Counting the bound states of the Tietz potential

In the continuum in three dimensions, H = −∇² + V(r) (ħ = 1, mass ½), with V(r) = −150/(r(1 + r)²). For E = 0, −60 and −300, limit the number N(ℓ) of levels below E with angular momentum ℓ, and the total Σ(2ℓ + 1)N(ℓ).

Limits and their constants are rounded outwards to the digits shown (lower ones down, upper ones up), before being turned into whole counts; bounds on q may have an extra margin. The tables' limits and the percentages come from the printed numbers.

In t = ln r, N(ℓ) counts the levels of −d²/dt² − q below −λ², where λ = ℓ + ½ and q = r²(E − V). At E = 0, q = 150r/(1 + r)², which peaks at r ≈ 1.0. As q ≤ 37.51 ≤ 6.5², only ℓ ≤ 5 can count (Hardy). Each nodal interval needs its own share of ∫q₊^p dt, where q₊ = max(q, 0) (Bargmann for p = 1, otherwise Glaser–Martin–Grosse–Thirring):
∫q₊ dt = 150, times 1/2, gives N ≤ 75.00/λ
∫q₊² dt = 3750, times 3/16, gives N ≤ 703.2/λ³
∫q₊⁴ dt = 25312500/7 ≈ 3616100, times 945/8192, gives N ≤ 417200/λ⁷
∫√q₊ dt = 5π√6 ≈ 38.476, times 2/π, gives N ≤ 24.50, as V is monotonic (Calogero–Cohn)
Solvable wells in t, with y ∝ r^b, give both limits. Pöschl and Teller's c + Ay/(1 + y)² has ⌈(√(A + b²/4) − 2√(λ² − c))/b − ½⌉ levels. A negative count means none. Interval arithmetic proves:
(a) Aimed at ℓ = 0, y = r allows q ≥ 148y/(1 + y)², so N ≥ ⌈11.675 − 2λ⌉.
(b) Aimed at ℓ = 0, y = r allows q ≤ 152y/(1 + y)², so N ≤ ⌈11.839 − 2λ⌉.
The table has the three integral limits that depend on λ, which are to be rounded down, and the lettered ones, which are to be rounded up. Then come the range that all the limits prove, Calogero and Cohn's included, and the true N from a validated node count.
ℓ | p=1 | p=2 | p=4 | (a) | (b) | proved | N
0 | 150 | 5630 | 53500000 | 10.67 | 10.84 | 11 | 11
1 | 50.0 | 209 | 24500 | 8.67 | 8.84 | 9 | 9
2 | 30.0 | 45.1 | 684 | 6.67 | 6.84 | 7 | 7
3 | 21.5 | 16.5 | 64.9 | 4.67 | 4.84 | 5 | 5
4 | 16.7 | 7.72 | 11.2 | 2.67 | 2.84 | 3 | 3
5 | 13.7 | 4.23 | 2.75 | 0.67 | 0.84 | 1 | 1
The total is exactly 11 + 27 + 35 + 35 + 27 + 11 = 146. For ℓ ≤ 5, Bargmann alone allows 884, and all the integrals 413. Numerically, as λ rises from ½, N drops at λ ≈ 0.8788, 1.3788, 1.8788, 2.3788, 2.8788, 3.3788, 3.8788, 4.3788, 4.8788, 5.3788 and 5.8788. These have Σλ ≈ 37.1668 and Σλ³ ≈ 703.058, which are 50% and 99.98% of their Lieb–Thirring limits, 75.00 and 703.2.

At E = −60, q = 150r/(1 + r)² − 60r², which peaks at r ≈ 0.34 and vanishes at 0.785. As q ≤ 21.47 ≤ 5.5², only ℓ ≤ 4 can count. The integrals are about 47.480, 692.73, 221730 and 15.709, so N ≤ 23.74/λ, 129.9/λ³, 25580/λ⁷ and 10.01.
Morse's c + A(2y − y²) has ⌈(√A − √(λ² − c))/|b| − ½⌉ levels.
(a) Aimed at ℓ = 0, y = r/0.34 allows q ≥ 21(2y − y²), so N ≥ ⌈4.082 − λ⌉.
(b) Aimed at ℓ = 3, y = (r/0.34)^(3/4) allows q ≤ 0.47 + 21(2y − y²), so N ≤ ⌈5.611 − 4√(λ² − 0.47)/3⌉ for λ² > 0.47.
(c) Aimed at ℓ = 0, y = (r/0.32)^(3/4) allows q ≤ 22(2y − y²), so N ≤ ⌈5.754 − 4λ/3⌉.
ℓ | p=1 | p=2 | p=4 | (a) | (b) | (c) | proved | N
0 | 47.5 | 1040 | 3280000 | 3.58 | none | 5.09 | 4–6 | 4
1 | 15.9 | 38.5 | 1500 | 2.58 | 3.84 | 3.76 | 3–4 | 3
2 | 9.50 | 8.32 | 41.92 | 1.58 | 2.41 | 2.43 | 2–3 | 2
3 | 6.79 | 3.03 | 3.98 | 0.58 | 1.04 | 1.09 | 1–2 | 1
4 | 5.28 | 1.43 | 0.69 | −0.42 | −0.31 | −0.24 | 0 | 0
The total, 30, is bracketed by 4 + 9 + 10 + 7 = 30 and 6 + 12 + 15 + 14 = 47.

At E = −300, q = 150r/(1 + r)² − 300r², which peaks at r ≈ 0.14 and vanishes at 0.297. As q ≤ 10.29 ≤ 3.5², only ℓ ≤ 2 can count. The integrals are about 21.117, 145.53, 10590 and 10.277, so N ≤ 10.56/λ, 27.29/λ³, 1222/λ⁷ and 6.55.
(a) Aimed at ℓ = 0, y = r/0.14 allows q ≥ 10(2y − y²), so N ≥ ⌈2.662 − λ⌉.
(b) Aimed at ℓ = 2, y = r/0.16 allows q ≤ 2.91 + 7.6(2y − y²), so N ≤ ⌈2.257 − √(λ² − 2.91)⌉ for λ² > 2.91.
(c) Aimed at ℓ = 0, y = (r/0.13)^(3/4) allows q ≤ 11(2y − y²), so N ≤ ⌈3.923 − 4λ/3⌉.
ℓ | p=1 | p=2 | p=4 | (a) | (b) | (c) | proved | N
0 | 21.2 | 219 | 157000 | 2.16 | none | 3.26 | 3–4 | 3
1 | 7.04 | 8.09 | 71.6 | 1.16 | none | 1.93 | 2 | 2
2 | 4.23 | 1.75 | 2.01 | 0.16 | 0.43 | 0.59 | 1 | 1
The total, 14, is bracketed by 3 + 6 + 5 = 14 and 4 + 6 + 5 = 15.